The hyperfine ground state of a vacancy with 18 nuclei

A spin 1, S₁, has H = Σ A S₁·I (model values, MHz) with 3 × ¹¹B (I = 3/2, A = 40), 6 × ¹¹B (I = 3/2, A = 20), 3 × ¹¹B (I = 3/2, A = 12), 3 × ¹⁴N (I = 1, A = 4) and 3 × ¹⁴N (I = 1, A = 2). Bound the lowest energy E₀.

Bounds are rounded outwards (lower ones down, upper ones up), term by term in the sums for δ. Errors come from the printed bounds.

E₀ is at least the sum of the minima of H's parts, and for spins a ≤ b a dot product lies between −a(b+1) and ab. Nucleus by nucleus, E₀ ≥ −3×40×1×(3/2 + 1) − 6×20×1×(3/2 + 1) − 3×12×1×(3/2 + 1) − 3×4×1×(1 + 1) − 3×2×1×(1 + 1) = −726.

Call the groups' total spins S₂ to S₆. A star of bonds has no sign problem, so by Perron–Frobenius the ground state has each at its largest size, K = 3×3/2 = 9/2 for S₂, 6×3/2 = 9 for S₃, 3×3/2 = 9/2 for S₄, 3×1 = 3 for S₅ and 3×1 = 3 for S₆. Lieb–Mattis gives its total spin, S = |9/2 + 9 + 9/2 + 3 + 3 − 1| = 23. The collinear state gives E₀ ≤ −1×(40×9/2 + 20×9 + 12×9/2 + 4×3 + 2×3) = −432, and group by group E₀ ≥ −40×1×(9/2 + 1) − 20×1×(9 + 1) − 12×1×(9/2 + 1) − 4×1×(3 + 1) − 2×1×(3 + 1) = −510.

Slice the couplings into nested layers, each with one coupling to a sum of spins S(…):
  20 S₁·S₂ ≥ −20×1×(9/2 + 1) = −110
  8 S₁·S(2,3) ≥ −8×1×(27/2 + 1) = −116
  8 S₁·S(2,3,4) ≥ −8×1×(18 + 1) = −152
  2 S₁·S(2,3,4,5) ≥ −2×1×(21 + 1) = −44
  2 S₁·S(2…6) ≥ −2×1×(24 + 1) = −50
So E₀ ≥ −472.

Split S₁ into 2 spins 1/2, and minimize each alone. For spin 1/2 and A > 0 the ground state has every group up and the central spin down, mixed with single flip-flops. Its energy is −ΣAK/2 − δ, where the secular equation reads δ = Σ A²K/(2ΣAK + 2δ − A). Here 2ΣAK = 864 and A²K = 40²×9/2 = 7200, 20²×9 = 3600, 12²×9/2 = 648, 4²×3 = 48, 2²×3 = 12. The right side falls with δ, so upper and lower bounds alternate, starting from half the largest A:
  δ ≤ 20 gives δ ≥ 7200/864 + 3600/884 + 648/892 + 48/900 + 12/902 ≥ 8.33 + 4.07 + 0.72 + 0.05 + 0.01 = 13.18
  δ ≥ 13.18 gives δ ≤ 7200/850.36 + 3600/870.36 + 648/878.36 + 48/886.36 + 12/888.36 ≤ 8.47 + 4.14 + 0.74 + 0.06 + 0.02 = 13.43
  δ ≤ 13.43 gives δ ≥ 7200/850.86 + 3600/870.86 + 648/878.86 + 48/886.86 + 12/888.86 ≥ 8.462 + 4.133 + 0.737 + 0.054 + 0.013 = 13.399
  δ ≥ 13.399 gives δ ≤ 7200/850.798 + 3600/870.798 + 648/878.798 + 48/886.798 + 12/888.798 ≤ 8.463 + 4.135 + 0.738 + 0.055 + 0.014 = 13.405
So E₀ ≥ −2×(864/4 + 13.405) = −458.81.

From above, couple spins of sizes a and b to c (a ⊗ b → c), step by step. In a coupled state Sᵢ acts as gᵢS(X) (projection theorem), with g = 1 at first. Joining X to Y adds the energy G times the product S(X)·S(Y), where G = Σ A gᵢgⱼ over the bonds between them:
  Align S(2,3,4) to 18: g = 1/4 for spin 9/2 and 1/2 for spin 9.
  Align S(5,6) to 6: g = 1/2.
  S₁ with S(2,3,4), 1 ⊗ 18 → 17: product (306 − 2 − 342)/2 = −19, G = 40×(1/4) + 20×(1/2) + 12×(1/4) = 23, energy −437; g scales by (2 − 19)/306 = −1/18 and 19/18.
  S(1,2,3,4) with S(5,6), 17 ⊗ 6 → 23: product (552 − 306 − 42)/2 = 102, G = 4×(−1/18)×(1/2) + 2×(−1/18)×(1/2) = −1/6, energy −17.
So E₀ ≤ −437 − 17 = −454, with S = 23.

Diagonalizing 21 states certifies −458.63 ≤ E₀ ≤ −458.62 MHz. Measured from the upper end, and relative to the 26.62 that it gains below the collinear state, the errors are 1004% for nuclei, 193% for groups, 50% for layers, 0.71% for δ and 17% for the coupled state. At total Sᶻ = 23, ⟨Sᶻ⟩ ≈ −0.938 for S₁, 4.461 for S₂, 8.981 for S₃, 4.497 for S₄, 3.000 for S₅ and 3.000 for S₆, which add up to it apart from rounding.